Lehmann's bounds on two ¹A₁ levels of LiHe₂H⁶⁺ (triangle with a tail, R = 1.25 bohr)

Two electrons move in the continuum around fixed nuclei: He(1), He(2) and Li form an equilateral triangle of side R, and H is a distance R beyond Li, on the line from the triangle's centre, where R = 1.25. In atomic units Ĥ = h₁ + h₂ + 1/r₁₂, with h = −∇²/2 − 2/r_He(1) − 2/r_He(2) − 3/r_Li − 1/r_H. Energies omit the nuclear repulsion, 3/1.25 + 4/1.25 + 2·6/1.25 + 2·2/2.415 ≈ 16.856. The point group is C2v, with He(1) at (0, 0.63, −0.70), He(2) at (0, −0.63, −0.70), Li at (0, 0, 0.39) and H at (0, 0, 1.64). In the sector ¹A₁ (totally symmetric), the levels are E₀ ≤ E₁ ≤ …, with each multiplet counted once. Enclose the lowest few together.

Energy bounds are rounded outwards (lower ones and ρ down, upper ones up), and certified gaps are rounded up. The height above E₀ and its percentage come from the printed bounds.

The states of h below −1.66 are counted by the eigenvalues above 1 of its Birman–Schwinger kernel. Expanding that in 2024 Sturmians, with a bound on the rest, shows that eigenvalue number 28 is at most 0.976, so there are only 27: 12×a₁ + 6×b₂ + 6×b₁ + 3×a₂. Gaussian orbitals |i⟩ approximate those, and 2×b₁ + b₂ + 4×a₁ + a₂ more allow for correlation. Bounds on their residuals prove h ≥ Σ eᵢ|i⟩⟨i| − 1.66(1 − P), where P projects on all 35. These are the main ones used below, with their radius about the centre of charge, their mean inverse distance from each kind of centre (which shows where they sit) and their e:

orbital | √⟨r²⟩ | ⟨1/r_He(1)⟩ | ⟨1/r_Li⟩ | ⟨1/r_H⟩ | e
1a₁ | 0.665 | 0.92 | 2.81 | 0.73 | −8.632
2a₁ | 1.03 | 1.46 | 1.25 | 0.52 | −6.429
3a₁ | 1.6 | 0.56 | 1.03 | 1.28 | −4.133
4a₁ | 1.6 | 0.75 | 0.82 | 0.55 | −3.403
5a₁ | 2.0 | 0.71 | 0.66 | 0.55 | −3.089
6a₁ | 1.7 | 0.73 | 0.68 | 0.44 | −2.951

Without repulsion a configuration has its bare energy, the sum of its e. A state with an electron outside P is only known to lie above −8.632 − 1.66 = −10.292, a ceiling on every bound from these orbitals. Bazley's projection restores part of the repulsion: by Cauchy–Schwarz, 1/r₁₂ is at least the operator that is (Q r₁₂ Q)⁻¹ on a set Q of configurations and 0 elsewhere, so that replacement lowers every level.

Alone in Q, a configuration is lifted by 1/⟨r₁₂⟩, which is less than its true ⟨1/r₁₂⟩, while the others stay at their bare energies. The lowest few are:

sector | configuration | bare | ⟨r₁₂⟩ | bare + 1/⟨r₁₂⟩ | ⟨1/r₁₂⟩
¹A₁ | (1a₁)² | −8.632 − 8.632 = −17.264 | 0.7880 | −15.99 | 1.75
¹A₁ | 1a₁ 2a₁ | −8.632 − 6.429 = −15.061 | 1.092 | −14.15 | 1.27
¹A₁ | (2a₁)² | −6.429 − 6.429 = −12.858 | 1.183 | −12.01 | 1.14
¹A₁ | 1a₁ 3a₁ | −8.632 − 4.133 = −12.765 | 1.447 | −12.07 | 0.963
¹A₁ | 1a₁ 4a₁ | −8.632 − 3.403 = −12.035 | 1.626 | −11.42 | 0.791
¹A₁ | 1a₁ 5a₁ | −8.632 − 3.089 = −11.721 | 2.057 | −11.23 | 0.660
¹A₁ | 1a₁ 6a₁ | −8.632 − 2.951 = −11.583 | 1.748 | −11.01 | 0.695

That projection supplies a ρ ≤ Eₙ. Take the lowest n Ritz functions ψ of K correlated Gaussians, with upper bounds λ and residuals r = (Ĥ − λ)ψ. If their matrix of (Ĥ − x)(Ĥ − ρ) has k negative eigenvalues, then at least k levels lie between x and ρ, so Eₙ₋ₖ > x. That is Lehmann's bound. Even with half its kinetic energy, h is certified to stay above −14.3. So with T the electrons' kinetic energy and any s > 0, Ĥ + c ≥ (T + s)/2 for c = 28.6 + s/2. Dividing the product by Ĥ + c gives a weighted bound, in which (ρ + c)μ takes the place of ‖r‖² when x is near λ, for a certified μ ≥ 2⟨r|(T + s)⁻¹|r⟩. For comparison, "one by one" estimates the gap from applying that to single functions from the top down, each taking as its ρ the better of the result for the level above and Bazley's bound on it.

¹A₁ has 16·17/2 (a₁⊗a₁) + 7·8/2 (b₂⊗b₂) + 8·9/2 (b₁⊗b₁) + 4·5/2 (a₂⊗a₂) = 210 configurations. With Q made from the lowest orbitals:

orbitals | size of Q | E₀ ≥ | E₁ ≥ | E₂ ≥
1 | 1 | −15.995 | −15.061 | −12.858
2 | 3 | −15.949 | −14.064 | −12.765
3 | 4 | −15.944 | −14.055 | −12.765
4 | 5 | −15.939 | −14.055 | −12.765
6 | 10 | −15.904 | −14.050 | −12.043
9 | 21 | −15.893 | −14.001 | −12.031
13 | 34 | −15.888 | −13.996 | −12.029
27 | 126 | −15.873 | −13.978 | −11.999
31 | 167 | −15.835 | −13.965 | −11.967
35 | 210 | −15.800 | −13.912 | −11.944

Take n = 2, ρ = −11.944, s = 5 and c = 31.1. In brackets is each Ritz value's gap to its weighted lower bound, with both rounded outwards:

K | λ₀ | λ₁ | seconds
8 | −15.619 (0.767) | −13.675 (2.131) | 0.6
16 | −15.674 (0.245) | −13.770 (0.736) | 1.1
32 | −15.691 (0.056) | −13.801 (0.165) | 3.0
64 | −15.6954 (0.0089) | −13.807 (0.027) | 8.9
128 | −15.6960 (0.0013) | −13.8083 (0.0035) | 27
256 | −15.69613 (0.00013) | −13.80848 (0.00046) | 100

At K = 256, the certified gaps compare with the estimates from the matrix's diagonal alone:

level | ‖r‖²/(ρ − λ) | unweighted gap | μ(ρ + c)/(ρ − λ) | weighted gap | one by one
E₀ | 0.563/3.75213 ≈ 0.15 | 0.16 | 2.51×10⁻⁵·19.156/3.75213 ≈ 0.00013 | 0.00013 | 0.00023
E₁ | 0.686/1.86448 ≈ 0.37 | 0.37 | 4.38×10⁻⁵·19.156/1.86448 ≈ 0.00045 | 0.00046 | 0.00045

level | leading configurations (uncertified) | best enclosure | height above E₀
E₀ | (1a₁)² 94% | [−15.69626, −15.69613] | —
E₁ | 1a₁ 2a₁ 93% | [−13.80894, −13.80848] | [1.88719, 1.88778] (±0.016%)